At which order in the interaction does each density-matrix bound fail? Butalene (C₆H₄), (10e, 10o)

The model geometry is planar D2h, with these bond lengths in Å: C1–C2, C5–C6 1.43; C1–C4, C2–C3, C3–C6, C4–C5 1.39; C3–C4 1.59; C1–H1, C2–H2, C5–H3, C6–H4 1.08. Angle: H2–C2–C3 132°. H is the Coulomb Hamiltonian of 10 electrons in the 10 active orbitals of a ¹Ag CASSCF/cc-pVDZ solution, with 15 inner orbitals (5 ag, 3 b₃g, 4 b₁u, 3 b₂u) kept full. The orbitals listed are the canonical Hartree–Fock orbitals of this H. This finite model is defined by its integrals in double precision, and its lower bounds say nothing about the continuum.

Orbitals (D2h labels; main atomic weights):
1 (ag): σ(C1–C2, C5–C6); C1/C2/C5/C6 2p 69%, C1/C2/C5/C6 2s 27%
2 (b₂u): σ(C1–C2, C5–C6); C1/C2/C5/C6 2p 80%, C1/C2/C5/C6 2s 19%
3 (b₃u): π(C–C); C1/C2/C5/C6 2p 57%, C3/C4 2p 43%
4 (b₁g): π(C1–C2, C5–C6); C1/C2/C5/C6 2p 99%
5 (b₂g): mixed π; C3/C4 2p 56%, C1/C2/C5/C6 2p 42%
6 (au): π*(C1–C2, C5–C6); C1/C2/C5/C6 2p 100%
7 (b₃u): mixed π; C3/C4 2p 57%, C1/C2/C5/C6 2p 42%
8 (b₂g): π*(C–C); C1/C2/C5/C6 2p 57%, C3/C4 2p 42%
9 (b₁u): σ*(C1–C2, C5–C6); C1/C2/C5/C6 2p 55%, C1/C2/C5/C6 2s 40%
10 (b₃g): σ*(C1–C2, C5–C6); C1/C2/C5/C6 2p 60%, C1/C2/C5/C6 2s 37%

The determinant Φ with occupations |2222200000⟩ lies at −229.3006 hartree. E is H's lowest singlet eigenvalue, in millihartree (mEh) from there, and −E will be called the correlation energy. Now let F be Φ's Fock operator and H(λ) = F + λ(H − F), with integrals again in double precision. E(λ) is its lowest singlet eigenvalue minus ⟨Φ|H(λ)|Φ⟩. How do the lower bounds on E(λ)/λ² depend on λ?

Energy bounds are rounded outwards (lower ones down, upper ones up). The gaps and percentages that follow come from the printed numbers.

⟨H⟩ is linear in the one- and two-electron density matrices (the moments), so its minimum under conditions that every state obeys is a lower bound, here certified in interval arithmetic. The minimizing moments are called the optimum. With annihilators a, occupations n = a†a and their total N, ⟨B†B⟩ ≥ 0 for any linear combination B of monomials aa (D), a†a† (Q) or a†a (G). For aaa (T1) or a†aa (T2), the three-electron terms cancel in ⟨B†B + BB†⟩ ≥ 0. The moments are spin-invariant, and obey the sum rules ⟨X(N − 10)⟩ = ⟨XS_z⟩ = 0 for X = 1 or a†a.

The orbital energies are −696, −694, −538, −357, −282, 155, 175, 454, 758, 771 mEh. As λ → 0, E/λ² tends to the MP2 energy. In it, moving electrons i,j → a,b gives −c(x² + y² − xy)/Δ, with the repulsion integrals x = (i,a|j,b) and y = (i,b|j,a), the rise Δ in orbital energies, and c = 1, 2 or 4 orderings of the indices. The largest terms are:
4,5 → 6,7: (4,6|5,7) = 7 and (4,7|5,6) = 59, so −4×(7² + 59² − 7×59)/969 = −12.9
1,2 → 9,10: (1,9|2,10) = 82 and (1,10|2,9) = 79, so −4×(82² + 79² − 82×79)/2919 = −8.9
2,4 → 6,10: (2,6|4,10) = −11 and (2,10|4,6) = −62, so −4×(11² + 62² − 11×62)/1977 = −6.6
1,4 → 6,9: (1,6|4,9) = −12 and (1,9|4,6) = −60, so −4×(12² + 60² − 12×60)/1966 = −6.2
3,5 → 7,8: (3,7|5,8) = −53 and (3,8|5,7) = −38, so −4×(53² + 38² − 53×38)/1449 = −6.2
4,4 → 6,6: (4,6|4,6) = 78, so −78²/1024 = −5.9
5,5 → 6,6: (5,6|5,6) = 67, so −67²/874 = −5.1
From unrounded integrals, all terms add up to −91.60 (uncertified).

Bounds on E/λ², from above by the numerically exact full-CI state Ψ, with each gap as a share of that correlation energy. Pauli caps each spin orbital at one electron, and – was not solved. At λ = 2, the lowest state is no longer one that resembles Φ.
λ | weight of Φ | upper | D+Pauli | DQ | DG | DQG | DQG+T1 | DQG+T1+T2
1/32 | 0.99994 | −92.41 | −132365 (143137%) | −518 (461%) | −114.3 (24%) | −109.54 (19%) | −97.36 (5.4%) | –
1/16 | 0.99975 | −93.24 | −66895 (71645%) | −509 (446%) | −115.4 (24%) | −110.53 (19%) | −98.17 (5.3%) | –
1/8 | 0.9990 | −94.9646 | −34184 (35897%) | −495 (421%) | −117.6 (24%) | −112.61 (19%) | −99.88 (5.2%) | −94.9724 (0.0082%)
1/4 | 0.9955 | −98.6722 | −17899 (18040%) | −477 (383%) | −122.5 (24%) | −117.13 (19%) | −103.72 (5.1%) | −98.7066 (0.035%)
1/2 | 0.9782 | −107.4591 | −9919 (9130%) | −465 (333%) | −134.1 (25%) | −128.1 (19%) | −113.31 (5.4%) | −107.6567 (0.18%)
1 | 0.847 | −135.547 | −5714 (4116%) | −2458 (1713%) | −169.3 (25%) | −163.0 (20%) | −145.54 (7.4%) | −137.089 (1.1%)
2 | 0.009 | −294.091 | −3466 (1079%) | −2449 (733%) | −315.7 (7.3%) | −309.74 (5.3%) | −300.16 (2.1%) | −295.519 (0.49%)
−1/2 | 0.9883 | −80.6459 | −18474 (22808%) | −2786 (3355%) | −100.09 (24%) | −96.76 (20%) | −86.60 (7.4%) | −80.7511 (0.13%)
−1 | 0.963 | −72.360 | −10860 (14908%) | −6273 (8569%) | −95.0 (31%) | −91.89 (27%) | −81.23 (12%) | −73.023 (0.92%)
seconds at λ = 1 | – | – | 0.1 | 0.2 | 0.2 | 0.3 | 0.7 | 3.9

If a gap in E goes as λᵖ, then doubling λ multiplies the gap in E/λ² by 2ᵖ⁻².
conditions | λ | p
D+Pauli | 1/32 to 1/16 | 2 + log₂(66801.76/132272.59) = 1.0
DQ | 1/32 to 1/16 | 2 + log₂(415.76/425.59) = 2.0
DG | 1/32 to 1/16 | 2 + log₂(22.16/21.89) = 2.0
DQG | 1/32 to 1/16 | 2 + log₂(17.29/17.13) = 2.0
DQG+T1 | 1/32 to 1/16 | 2 + log₂(4.93/4.95) = 2.0
DQG+T1+T2 | 1/8 to 1/4 | 2 + log₂(0.0344/0.0078) = 4.1
To judge by these couplings: D+Pauli fails already at first order; DQ, DG, DQG and DQG+T1 get the second-order (MP2) term wrong; DQG+T1+T2 has an error that falls much faster than λ².

An eigenvalue is the least value of a condition's mean square over B with coefficients of norm 1. These are uncertified, like the moments below (– if above −10⁻⁵).
λ | 1/8 | 1/4 | 1/2 | 1 | 2 | −1/2 | −1
G at the DQ optimum | −0.019 | −0.071 | −0.22 | −4.0 | −4.0 | −4.0 | −4.0
T1 at the DQG optimum | −0.00016 | −0.00066 | −0.0029 | −0.019 | −0.11 | −0.0016 | −0.0072
T2 at the DQG optimum | −0.00028 | −0.0012 | −0.0053 | −0.031 | −0.16 | −0.0030 | −0.010

At λ = 1/4, the DQ optimum violates G, for example on orbitals 6 [π*(C1–C2, C5–C6)] and 7 [mixed π]. Take B₁ = a†₆↑a₇↑ and B₂ = a†₇↓a₆↓.
rounded mean of | Ψ | DQ
B₁†B₁ = (1−n₆↑)n₇↑ = n₇↑ − n₆↑n₇↑ | 0.001 | −0.002
B₂†B₂ = n₆↓(1−n₇↓) = n₆↓ − n₆↓n₇↓ | 0.002 | −0.002
B₁†B₂ = a†₇↑a₆↑a†₇↓a₆↓ = a†₇↑a†₇↓a₆↓a₆↑ | 0.001 | 0.004
The last column's −0.002 for B₁ is already impossible, and the cross term makes it worse. For B = B₁ − B₂, ⟨B†B⟩ = −0.002 − 0.002 − 2×0.004 = −0.012, against 0.001 in Ψ.

At λ = 1/4, the DQG optimum violates T1, for example on orbitals 5 [mixed π], 6 [π*(C1–C2, C5–C6)] and 8 [π*(C–C)]. For B = a₈↑a₆↑a₅↑ (braces are anticommutators), {B†, B} = n₅↑n₆↑n₈↑ + (1−n₅↑)(1−n₆↑)(1−n₈↑) = 1 − n₅↑ − n₆↑ − n₈↑ + n₅↑n₆↑ + n₅↑n₈↑ + n₆↑n₈↑ has the mean 0.0003 in Ψ, but −0.0003 in that optimum.

At λ = 1/4, the DQG optimum violates T2, for example on orbitals 3 [π(C–C)], 4 [π(C1–C2, C5–C6)], 5 [mixed π], 6 [π*(C1–C2, C5–C6)] and 7 [mixed π]. Take B₁ = a†₄↓a₆↑a₃↑ and B₂ = a†₅↓a₇↑a₃↑.
rounded mean of | Ψ | DQG
{B₁†, B₁} = n₃↑(1−n₄↓)n₆↑ + (1−n₃↑)n₄↓(1−n₆↑) = n₄↓ − n₃↑n₄↓ + n₃↑n₆↑ − n₄↓n₆↑ | 0.00108 | 0.00067
{B₂†, B₂} = n₃↑(1−n₅↓)n₇↑ + (1−n₃↑)n₅↓(1−n₇↑) | 0.00084 | 0.00029
{B₁†, B₂} = −[n₃↑ + (1−n₃↑)]a†₅↓a†₆↑a₇↑a₄↓ = −a†₅↓a†₆↑a₇↑a₄↓ | 0.00071 | 0.00076
In the last column the cross term's size exceeds the Cauchy–Schwarz limit √(0.00067×0.00029) = 0.00044. For B = B₁ − B₂, ⟨B†B + BB†⟩ = 0.00067 + 0.00029 − 2×0.00076 = −0.00056, against 0.00050 in Ψ.

At λ = 2, the DQ optimum violates G, for example on orbitals 4 [π(C1–C2, C5–C6)] and 6 [π*(C1–C2, C5–C6)]. For B = a†₆↑a₄↑, B†B = n₄↑(1−n₆↑) = n₄↑ − n₄↑n₆↑ has the mean 0.455 in Ψ, but −1.500 in that optimum.

At λ = −1, the DG optimum violates Q, for example on orbitals 1, 2 [σ(C1–C2, C5–C6)]. For B = a†₁↑a†₂↓, B†B = (1−n₁↑)(1−n₂↓) = 1 − n₁↑ − n₂↓ + n₁↑n₂↓ has the mean 0.001 in Ψ, but −0.003 in that optimum.

The DQ gap is 69 times the DG gap with repulsion (λ = 1), and 274 times it with attraction (λ = −1).